Josephson-coupled rotors on a graph of six sites and seven bonds

Each site has an angle θᵢ of period 2π, with Lᵢ = −i∂/∂θᵢ and θᵢⱼ = θᵢ − θⱼ. Enclose the lowest eigenvalue E₀ of
  (a) H = L₁² + L₂² + L₃² + L₄² + L₅² + L₆² − 60 cos θ₁₂ − 8 cos θ₁₃ − 8 cos θ₂₃ − 8 cos θ₃₄ − 8 cos θ₃₅ − 8 cos θ₃₆ − 60 cos θ₅₆
  (b) H = 2L₁² + 2L₂² + L₃² + 3L₄² + 2L₅² + 2L₆² − 30 cos θ₁₂ − 60 cos θ₁₃ − 60 cos θ₂₃ − 60 cos θ₃₄ − 60 cos θ₃₅ − 60 cos θ₃₆ − 30 cos θ₅₆
  (c) H = L₁² + 3L₂² + L₃² + 2L₄² + L₅² + 3L₆² − 40 cos θ₁₂ − 30 cos θ₁₃ − 30 cos θ₂₃ − 8 cos θ₃₄ − 30 cos θ₃₅ − 30 cos θ₃₆ − 40 cos θ₅₆
  (d) H = 3L₁² + 3L₂² + L₃² + L₄² + L₅² + L₆² − 20 cos θ₁₂ − 20 cos θ₁₃ − 20 cos θ₂₃ − 8 cos θ₃₄ − 20 cos θ₃₅ − 8 cos θ₃₆ − 60 cos θ₅₆

Bounds are rounded outwards (lower ones down, upper ones up). Percentages come from the rounded numbers as printed.

(a) For positive ψ, the least value of Hψ/ψ is a lower bound (Barta). Take ln ψ = (7/2) cos θ₁₂ + (1/2) cos θ₁₃ + (1/2) cos θ₂₃ + cos θ₃₄ + (1/2) cos θ₃₅ + (1/2) cos θ₃₆ + (7/2) cos θ₅₆. With aᵢⱼ for its coefficients and sᵢ = Σⱼ aᵢⱼ, Lᵢ²ψ/ψ = Σⱼ aᵢⱼ cos θᵢⱼ − (Σⱼ aᵢⱼ sin θᵢⱼ)², and by Cauchy–Schwarz the square is at most sᵢΣⱼ aᵢⱼ sin²θᵢⱼ. The sites have s = 4, 4, 3, 1, 4, 4. For H = Σ CᵢLᵢ² − Σ Jᵢⱼ cos θᵢⱼ, a bond with cosine c then contributes at least −aᵢⱼ(Cᵢsᵢ + Cⱼsⱼ)(1 − c²) − [Jᵢⱼ − aᵢⱼ(Cᵢ + Cⱼ)]c:
  1–2, 5–6: −28(1 − c²) − 53c ≥ −5945/112, at c = 53/56
  1–3, 2–3, 3–5, 3–6: −(7/2)(1 − c²) − 7c ≥ −7, at c = 1
  3–4: −4(1 − c²) − 6c ≥ −25/4, at c = 3/4
Adding the minima, E₀ ≥ −7863/56 ≥ −140.4108.

For an upper bound, take cos¹⁶(θ₁₂/2) cos⁶(θ₁₃/2) cos⁴(θ₃₄/2) cos⁶(θ₃₅/2) cos¹⁶(θ₅₆/2). These bonds form a tree, so their angles are independent. A power n has ⟨cos θ⟩ = n/(n + 1), and adds n²/(8n − 4) to ⟨L²⟩ at each end. A bond outside the tree has the product of these means along its path, as the sines average to 0. So ⟨H⟩ = 2·(64/31) + 2·(9/11) + 2·(4/7) + 2·(9/11) + 2·(64/31) − 60·(16/17) − 8·(6/7) − 8·(16/17)·(6/7) − 8·(4/5) − 8·(6/7) − 8·(6/7)·(16/17) − 60·(16/17) ≤ −133.2893.

Hence −140.4108 ≤ E₀ ≤ −133.2893, a gap of 27% of the trial energy's height above the classical minimum (160 − 133.2893 = 26.7107).

(b) Take ln ψ = cos θ₁₂ + (3/2) cos θ₁₃ + 2 cos θ₂₃ + 2 cos θ₃₄ + 2 cos θ₃₅ + 2 cos θ₃₆ + cos θ₅₆. The sites have s = 5/2, 3, 19/2, 2, 3, 3. The bonds give
  1–2: −11(1 − c²) − 26c ≥ −26, at c = 1
  1–3: −(87/4)(1 − c²) − (111/2)c ≥ −111/2, at c = 1
  2–3, 3–5, 3–6: −31(1 − c²) − 54c ≥ −1690/31, at c = 27/31
  3–4: −31(1 − c²) − 52c ≥ −1637/31, at c = 26/31
  5–6: −12(1 − c²) − 26c ≥ −26, at c = 1
Adding the minima, E₀ ≥ −323.8549.

For an upper bound, take cos¹⁴(θ₁₃/2) cos¹⁴(θ₂₃/2) cos¹⁰(θ₃₄/2) cos¹⁴(θ₃₅/2) cos¹⁴(θ₃₆/2). So ⟨H⟩ = 3·(49/27) + 3·(49/27) + 4·(25/19) + 3·(49/27) + 3·(49/27) − 30·(14/15)·(14/15) − 60·(14/15) − 60·(14/15) − 60·(10/11) − 60·(14/15) − 60·(14/15) − 30·(14/15)·(14/15) ≤ −303.7711.

Hence −323.8549 ≤ E₀ ≤ −303.7711, a gap of 36% of the trial energy's height above the classical minimum (360 − 303.7711 = 56.2289).

(c) Take ln ψ = (3/2) cos θ₁₂ + (3/2) cos θ₁₃ + cos θ₂₃ + (1/2) cos θ₃₄ + (3/2) cos θ₃₅ + cos θ₃₆ + (3/2) cos θ₅₆. The sites have s = 3, 5/2, 11/2, 1/2, 3, 5/2. The bonds give
  1–2, 5–6: −(63/4)(1 − c²) − 34c ≥ −34, at c = 1
  1–3, 3–5: −(51/4)(1 − c²) − 27c ≥ −27, at c = 1
  2–3, 3–6: −13(1 − c²) − 26c ≥ −26, at c = 1
  3–4: −(13/4)(1 − c²) − (13/2)c ≥ −13/2, at c = 1
Adding the minima, E₀ ≥ −361/2 = −180.5.

For an upper bound, take cos¹⁰(θ₁₂/2) cos¹⁴(θ₁₃/2) cos⁴(θ₃₄/2) cos¹⁴(θ₃₅/2) cos¹⁰(θ₅₆/2). So ⟨H⟩ = 4·(25/19) + 2·(49/27) + 3·(4/7) + 2·(49/27) + 4·(25/19) − 40·(10/11) − 30·(14/15) − 30·(10/11)·(14/15) − 8·(4/5) − 30·(14/15) − 30·(14/15)·(10/11) − 40·(10/11) ≤ −166.5365.

Hence −180.5 ≤ E₀ ≤ −166.5365, a gap of 34% of the trial energy's height above the classical minimum (208 − 166.5365 = 41.4635).

(d) Take ln ψ = cos θ₁₂ + cos θ₁₃ + cos θ₂₃ + (1/2) cos θ₃₄ + cos θ₃₅ + (1/2) cos θ₃₆ + (7/2) cos θ₅₆. The sites have s = 2, 2, 4, 1/2, 9/2, 4. The bonds give
  1–2: −12(1 − c²) − 14c ≥ −193/12, at c = 7/12
  1–3, 2–3: −10(1 − c²) − 16c ≥ −82/5, at c = 4/5
  3–4: −(9/4)(1 − c²) − 7c ≥ −7, at c = 1
  3–5: −(17/2)(1 − c²) − 18c ≥ −18, at c = 1
  3–6: −4(1 − c²) − 7c ≥ −113/16, at c = 7/8
  5–6: −(119/4)(1 − c²) − 53c ≥ −25397/476, at c = 106/119
Adding the minima, E₀ ≥ −134.3009.

For an upper bound, take cos⁶(θ₁₂/2) cos⁸(θ₁₃/2) cos⁴(θ₃₄/2) cos¹⁰(θ₃₅/2) cos¹⁶(θ₅₆/2). So ⟨H⟩ = 6·(9/11) + 4·(16/15) + 2·(4/7) + 2·(25/19) + 2·(64/31) − 20·(6/7) − 20·(8/9) − 20·(6/7)·(8/9) − 8·(4/5) − 20·(10/11) − 8·(10/11)·(16/17) − 60·(16/17) ≤ −120.9768.

Hence −134.3009 ≤ E₀ ≤ −120.9768, a gap of 38% of the trial energy's height above the classical minimum (156 − 120.9768 = 35.0232).